Effective mass along ∇z from the ground state's density, in a body-centred orthorhombic lattice with space group Iba2

In the infinite continuum, H = −∇² + (∇²√ρ)/√ρ has ground state √ρ, where

ρ = 1 − 0.3 C₁ + 0.15 C₂ + 0.5 C₃
C₁ = cos x cos y
C₂ = sin 2z
C₃ = sin x sin 2y cos z

The coordinates are the phases of the reciprocal basis vectors, in which ∇² = ∂x² + 0.75∂y² + 1.25∂z². For small k along ∇z the lowest band is φ|k|². Bound φ = m/m*, which is also a mean-field condensate's superfluid fraction at this density.

Bounds are rounded outwards (lower ones down, upper ones up). Percentages come from the printed numbers.

For periodic u, the state √ρ exp(iκ(z + u)) has energy κ²J, where J = ⟨ρ|∇(z + u)|²⟩ is a mean over the cell. The best u is exact to order κ², so φ = min J/1.25. Subdividing the cell proves 0.38 ≤ ρ ≤ 1.62, so φ ≥ 0.38. By Cauchy–Schwarz, any conserved current also gives a lower bound. A uniform one gives φ ≥ 1/⟨1/ρ⟩ ≥ 0.92, and straight streamlines (Leggett) the mean of each line's harmonic mean, φ ≥ 0.95. At fixed z, ρ averages to 1 + 0.15 sin 2z, so the best u(z) gives the harmonic mean of that, φ ≤ 0.989.

Any u has a residual r = ∇·ρ∇(z + u), and correcting it would lower J by exactly ⟨r (−∇·ρ∇)⁻¹ r⟩. Replacing ρ there by its extremes puts the minimum between J − R/0.38 and J − R/1.62, where R = ⟨r (−∇²)⁻¹ r⟩. These twelve waves are needed, with −∇²f = tf:

wave | t | mean square
f₁ = cos 2z | 5 | 1/2
f₂ = sin x sin 2y sin z | 5.25 | 1/8
f₃ = sin 2z | 5 | 1/2
f₄ = sin x sin 2y cos z | 5.25 | 1/8
f₅ = sin 2x sin y sin z | 6 | 1/8
f₆ = cos x cos y cos 2z | 6.75 | 1/8
f₇ = cos 2x sin 2z | 9 | 1/4
f₈ = sin 2x sin 3y sin z | 12 | 1/8
f₉ = sin x sin 2y cos 3z | 15.25 | 1/8
f₁₀ = cos 4y sin 2z | 17 | 1/4
f₁₁ = sin 4z | 20 | 1/2
f₁₂ = cos 2x cos 4y sin 2z | 21 | 1/8

∇z·∇C₁ = 0, ∇z·∇C₂ = 2.5 f₁ and ∇z·∇C₃ = −1.25 f₂. So u = 0 has r = 0.375 f₁ − 0.625 f₂ and R = 0.375²×(1/2)/5 + 0.625²×(1/8)/5.25 ≈ 0.02336, giving 0.950 ≤ φ ≤ 0.989, which gains nothing from below. Next vary u in f₁ and f₂.

−∇·(C₁∇f₁) = 5 f₆
−∇·(C₂∇f₁) = 5 f₁₁
−∇·(C₃∇f₁) = (5/4) f₄ + (15/4) f₉
−∇·(C₁∇f₂) = (19/16) f₅ + (31/16) f₈
−∇·(C₂∇f₂) = (11/8) f₄ − (31/8) f₉
−∇·(C₃∇f₂) = (5/16) f₃ − (9/16) f₇ − (17/16) f₁₀ + (21/16) f₁₂

With coefficients c₁ and c₂, J = 1.25 − 0.375 c₁ + 0.15625 c₂ + 2.5 c₁² + 0.65625 c₂². Near its minimum, u = 0.07 f₁ − 0.12 f₂ has J ≈ 1.22670 and
r = 0.025 f₁ + 0.005 f₂ + 0.01875 f₃ − 0.019 f₄ − 0.04275 f₅ + 0.105 f₆ − 0.03375 f₇ − 0.06975 f₈ − 0.201 f₉ − 0.06375 f₁₀ − 0.0525 f₁₁ + 0.07875 f₁₂.
Then R ≈ 0.000928 (its largest parts being 36% from f₉, 22% from f₆ and 7.4% from f₁₁), so 0.9794 ≤ φ ≤ 0.9810. The best u has the symmetry of ∇z·∇ρ, and all such waves up to a cutoff give:

symmetrized waves in u | J/1.25 ≤ | φ ≥ | φ ≤ | width/(1 − φ) | time
7 with t ≤ 5.25 | 0.9813 | 0.9793 | 0.9809 | 8.2% | 0.9 ms
17 with t ≤ 9 | 0.98103 | 0.97974 | 0.98073 | 5.1% | 3 ms
40 with t ≤ 17 | 0.98062 | 0.98028 | 0.98054 | 1.3% | 1 ms
90 with t ≤ 29.75 | 0.980489 | 0.980446 | 0.980479 | 0.17% | 2 ms
201 with t ≤ 51.75 | 0.9804702 | 0.9804681 | 0.9804698 | 0.0087% | 7 ms
444 with t ≤ 87 | 0.98046928 | 0.98046918 | 0.98046926 | 0.00041% | 16 ms

So 1.01991978 ≤ m*/m ≤ 1.01991988. Second order in ρ − 1 gives 1 − 0.02336/1.25, which is provably too high, by about 4.3% of 1 − φ. Along ∇x, φ lies in [0.98041, 0.98042], so that direction is heavier. Along ∇y, φ lies in [0.9713, 0.9714], so that direction is heavier.

Changing the modulation gives:

ρ | second order | certified φ
1 − 0.15 C₁ + 0.075 C₂ + 0.25 C₃ | 0.9953 | [0.9952, 0.9953]
1 + 0.15 C₂ + 0.5 C₃ | 0.9813 | [0.9807, 0.9808]
1 − 0.3 C₁ + 0.5 C₃ | 0.9926 | [0.9923, 0.9924]
1 − 0.3 C₁ + 0.15 C₂ | 0.9888 | [0.9884, 0.9885]